Torsional levels of nitrocyclohexane

Let φ be the O–N–C–H dihedral angle of nitrocyclohexane (SMILES O=[N+]([O-])C1CCCCC1), in one puckered conformation. In cm⁻¹, on 2π-periodic functions,

H = −F d²/dφ² + V, F = 0.586, V = 215 − 248 cos 2φ + 49 cos 4φ − 16 cos 6φ.

V was fitted to MP2/def2-TZVP energies along a relaxed scan (rms error 1 cm⁻¹), and F to the inverse reduced moment of inertia; the rounded numbers define H. Let E₀ < E₁ < … be the levels whose states are even in φ and have period π. Bound the ground level E₀ and the spacings above it, and find what they prove about the shape of nitrocyclohexane. All claims are about this model, not about experiment.

Bounds, including derived ones, the tabulated min U and any figure marked "at least" or "at most", are rounded outwards (lower ones down, upper ones up). Percentages come from the printed numbers.

Between 0° and 90°, V peaks at 90° (528.0). The well at 0° has V = 0.000 and V″ = 784.000, so its harmonic quantum is √(2·0.586·784.000) = 30.313 and its harmonic ground level 15.157.

For any S(φ), Barta's inequality with exp S gives E₀ ≥ min U, where U = V − 0.586(S″ + S′²). A cosine series S makes U a polynomial in cos 2φ, whose minimum is checked by Sturm's theorem.

S = 6.22 cos 2φ gives U ≈ 169.6572 − 233.4203 cos 2φ + 94.3428 cos 4φ − 16.0000 cos 6φ, with the minima 14.5797 at 0° and 14.5798 at 6°.

S = 6.4423 cos 2φ − 0.0532 cos 4φ gives a U with the minima 14.6019 at 0° and 14.6021 at 14°.

S = 8.01218 cos 2φ − 0.68416 cos 4φ + 0.107247 cos 6φ gives a U with the minima 14.62770 at 6° and 14.62778 at 19°.

cosines in S | best min U found | distance to the upper bound 14.629616, relative to the zero-point energy 14.6 | time
1 | 14.579 | 0.35% | 70 ms
2 | 14.601 | 0.20% | 100 ms
3 | 14.6276 | 0.014% | 200 ms
4 | 14.62950 | 0.00079% | 200 ms

Excited levels need another argument. Keep cos mφ for even m ≤ M. Within the omitted waves H ≥ 0.586m², and only the first 3 of them couple back, so a finite matrix bounds every level from below. That floor passes E₁ only from m ≈ √(69.42/0.586) = 10.9. The upper ends are Ritz values, and the results after this table use M = 30.

M | E₀ | E₁ | time
6 | [−31, 19] | [25, 116] | 4 ms
12 | [14.42, 14.68] | [41, 72] | 6 ms
18 | [14.62953, 14.62970] | [69.412, 69.432] | 6 ms
24 | [14.629615, 14.629616] | [69.424352, 69.424362] | 8 ms
30 | [14.629615, 14.629616] | [69.424355, 69.424356] | 10 ms

In this table Barta's bound with 4 cosines is passed at M = 18. The lowest harmonic level, 15.157, is too high by at least 0.52.

With E₁ in [69.424355, 69.424356], the spacing E₁ − E₀ is 54.794 to 54.795. The same truncation works in the other sectors, where the bounds are subtracted before rounding. Among sin mφ with even m, the lowest level is 28.273 to 28.274 above E₀. Among cos mφ with odd m, the lowest level is at most 2×10⁻¹⁰ above E₀. Among sin mφ with odd m, the lowest level is 28.273 to 28.274 above E₀. E₀ is about 513.4 below the lowest peak, at 90°.

Gaps and ratios use the printed bounds unless stated. Intermediate decimals and uncertified values are each rounded from full precision, but the harmonic levels use the printed ones.